Weighted clusters for the spin-1/2 Heisenberg model on the bilayer prismatic pentagonal lattice, J = (1, 0.5, −0.2, 0.4, 1)

Spins 1/2 sit on the infinite bilayer prismatic pentagonal lattice. Its 2D cell has six sites (A1, A2, B1 to B4), and B3(−1,0) is B3 shifted by (−1,0) cells. Each cell's 13 bonds form five symmetry classes:
class 1, J₁ = 1: B1–B3, B1–B3(−1,0), B2–B4, B2–B4(−1,0) (in a layer, making chains)
class 2, J₂ = 0.5: A1–B2, A1–B4(0,−1), A2–B1, A2–B3(0,−1) (in a layer, making three-site paths)
class 3, J₃ = −0.2: A1–A1(1,0), A2–A2(1,0) (in a layer, making chains)
class 4, J₄ = 0.4: B1–B2, B3–B4 (rungs, making dimers)
class 5, J₅ = 1: A1–A2 (rungs, making dimers)
H = Σ J Sᵢ·Sⱼ counts each bond once, with ħ = 1. Bound the ground-state energy per site, e.

Bounds are rounded outwards (lower ones down, upper ones up). Unless stated otherwise, gaps and percentages come from the printed numbers.

Let c₁, c₂, c₃, c₄, c₅ be the means of ⟨S·S⟩ over each class. Then e = (2/3)c₁ + (1/3)c₂ − (1/15)c₃ + (2/15)c₄ + (1/6)c₅. Adding angular momenta shows −c₃ ≥ −1/4 on a bond, 2c₁ ≥ −1 on a two-arm star (B1, B3, B3(−1,0)), 2c₂ + c₅ ≥ −5/4 on a three-arm star (A1, A2, B2, B4(0,−1)) and 2c₁ + c₄ ≥ −5/4 on a three-arm star (B1, B2, B3, B3(−1,0)). Multiplying by 1/15, 0.2, 1/6 and 2/15 and summing gives e ≥ −0.5917.

Any state bounds e from above. These repeat a unit along the given cell vectors, perhaps with commuting or disjoint gates on top, so that interval arithmetic can evaluate them on the infinite lattice.
optimized unit | repeated by | e ≤
twelve unentangled spins | (1,0) (1,−2) | −0.3416
twelve spins with 26 commuting gates exp(−iθSᶻSᶻ), one a bond, in local axes | (1,0) (1,−2) | −0.4587
one 14-site and one 10-site cluster | (2,0) (0,2) | −0.4471
one 12-site cluster joined by three 4-site gates | (1,0) (1,−2) | −0.4691

For Anderson's cluster bound, spread one cell's total couplings, 4 for c₁, 2 for c₂, −0.4 for c₃, 0.8 for c₄ and 1 for c₅, over the matching terms in a cluster, to make an operator W. Averaged over its symmetry copies, ⟨W⟩ = 6e in the ground state, so e ≥ λ/6 for its lowest eigenvalue λ. The weights can be tuned, and other terms added with weights that cancel over equivalent places, since neither changes that average. These are five of 38 clusters tried with tuned weights, each the best trade-off of bound and simplicity in its size range, except III, picked as a weaker contrast:
I, B1 with its four neighbours and five further sites: B1, B2, A2, A1, B3, B3(−1,0), B4, B4(−1,0), A2(1,0), A2(−1,0)
II, a pentagon with seven of its twelve neighbours: A1, B2, B4, B2(1,0), A1(1,0), B3, B1, B1(1,0), A2, A2(1,0), B4(1,0), B4(−1,0)
III, A1 with its five neighbours and six further sites: A1, A2, B2, B4(0,−1), A1(1,0), A1(−1,0), B1, B3(0,−1), B4, B2(0,−1), B4(−1,0), B2(1,−1)
IV, B1 with its four neighbours and eight further sites: B1, B2, A2, A1, B3(0,−1), B3, B3(−1,0), B4, B4(−1,0), B1(1,0), B1(−1,0), A2(1,0), A2(−1,0)
V, a square with its eight neighbours and four further sites: B1, B2, B4, B3, B1(1,0), B2(1,0), B3(−1,0), B4(−1,0), A1, A2, A1(0,1), A2(0,1), A1(1,0), A2(1,0), A1(−1,1), A2(−1,1)

The table has certified lower bounds on e, with the number of free weights in brackets. The gap is from a row's best bound to the best trial state's energy, relative to that energy's magnitude, 0.4691.
cluster | sites | bonds by class | equal weights | tuned weights | added pair terms | added four-site terms | gap | seconds
I | 10 | 4+2+2+3+1 | −0.5454 | −0.5265 (3) | −0.5257 (10) | −0.5256 (59) | 12% | 0.9
II | 12 | 6+4+2+3+2 | −0.5296 | −0.5167 (5) | −0.5072 (17) | not run | 8.1% | 0.8
III | 12 | 4+4+2+2+1 | −0.5328 | −0.5226 (1) | −0.5186 (4) | −0.5186 (12) | 11% | 1
IV | 13 | 6+5+2+3+1 | −0.5517 | −0.5143 (6) | −0.5038 (20) | not run | 7.4% | 3
V | 16 | 6+8+4+4+4 | −0.5333 | −0.5129 (4) | −0.5091 (14) | not run | 8.5% | 26
On IV, tuned weights close 45% of the gap from −0.5517 and added pair terms 13%.

Number the sites of IV from 1 to 13. Each row's terms share its weight evenly.
for | terms | equal weight | mean in a ground state of that W | tuned weight
c₁ | 1–6, 1–7 | 4/3 | −0.410 | 2.6
c₁ | 2–8, 2–9 | 4/3 | −0.470 | 0.76
c₁ | 6–10, 7–11 | 4/3 | −0.417 | 0.64
c₂ | 1–3 | 0.4 | −0.185 | 1.21
c₂ | 2–4 | 0.4 | −0.179 | 0.43
c₂ | 3–5 | 0.4 | −0.249 | 0.38
c₂ | 10–12, 11–13 | 0.8 | −0.545 | −0.02
c₃ | 3–12, 3–13 | −0.4 | 0.133 | −0.4
c₄ | 1–2 | 4/15 | −0.202 | 0.65
c₄ | 6–8, 7–9 | 8/15 | −0.299 | 0.15
c₅ | 3–4 | 1 | −0.632 | 1
Equal weights let c₂ be −0.545 on 10–12 but −0.179 on the equivalent 2–4. Tuning gives these two terms the weights −0.010 and 0.43, and both means become −0.284 in a mixture of the tuned W's lowest states. For total Sᶻ = 1/2, 3/2, 5/2, 7/2, 9/2, W's lowest levels are −3.0856, −3.0584, −3.0046, −2.6498, −2.1368, and no other sector goes below the least of them. With these rounded weights, interval Cholesky factorization proves W ≥ −3.0857, so e ≥ −0.5143.

That optimum still tells apart operators that the lattice makes equivalent. Added terms equalize the sets (a), (b) and (c) in turn, each the best of up to four tried, using six of the 14 further free weights.
set | added terms | mean just before its turn | weight
(a) | S·S on 1–10, 1–11 | 0.204 | −1.38
(a) | S·S on 6–7 | 0.226 | 1.2
(a) | S·S on 8–9 | 0.249 | 0.18
(b) | S·S on 1–12, 1–13 | −0.183 | 0.1
(b) | S·S on 3–10, 3–11 | −0.205 | 0.04
(b) | S·S on 5–12, 5–13 | −0.405 | −0.14
(c) | S·S on 1–8, 1–9 | 0.178 | −0.52
(c) | S·S on 2–6, 2–7 | 0.181 | 0.07
(c) | S·S on 8–10, 9–11 | 0.206 | 0.45
The eleven earlier weights are now 3.2, 0.66, 0.14, 1.27, 0.34, 0.42, −0.03, −0.4, 0.71, 0.09, 1. With this rounding, W ≥ −3.0330, so e ≥ −0.5055, a gain of 0.0088. With unrounded weights, the three steps bring 54%, 34% and 12% of the gain. The table's −0.5038 comes from a separate certificate, with all 20 free weights tuned to seven decimals.

The best lower bound is the table's entry for IV with added pair terms, whose certificate isn't printed. So −0.5038 ≤ e ≤ −0.4691, which is 0.1275 to 0.1622 below the unentangled state's −0.3416. Quantum Monte Carlo on 864 sites at temperature 1/40 gives an uncertified −0.4778 ± 0.0001, 75% of the way from the lower bound to the upper.
uncertified mean | optimum of cluster IV | best trial state | difference × coefficient in e
c₁ | −0.4215 | −0.3913 | 0.0201
c₂ | −0.2637 | −0.2236 | 0.0134
c₃ | 0.1753 | 0.1269 | 0.0032
c₄ | −0.2319 | −0.2409 | −0.0012
c₅ | −0.5531 | −0.5591 | −0.0010
The last column adds up to 0.0345, which differs from cluster IV's gap of 0.0347 owing to rounding.

Retuning cluster IV, without added terms, at other values of J₂ gives these bounds, beside some of its uncertified means:
J₂ | e ≥ | c₂
−0.1 | −0.4611 | 0.06
0.1 | −0.4616 | −0.08
0.3 | −0.4815 | −0.21
0.7 | −0.5567 | −0.35
0.9 | −0.6066 | −0.40
1.3 | −0.7205 | −0.45
Used as a trial state at another J₂, the original ground state has energy e + ((2/3)c₂)(J₂ − 0.5), which can't be below that row's bound. Since e ≤ −0.4691, J₂ = 1.3 gives c₂ ≥ (−0.7205 + 0.4691)/(8/15) ≥ −0.472 and J₂ = 0.1 gives c₂ ≤ (−0.4616 + 0.4691)/(−4/15) ≤ −0.028.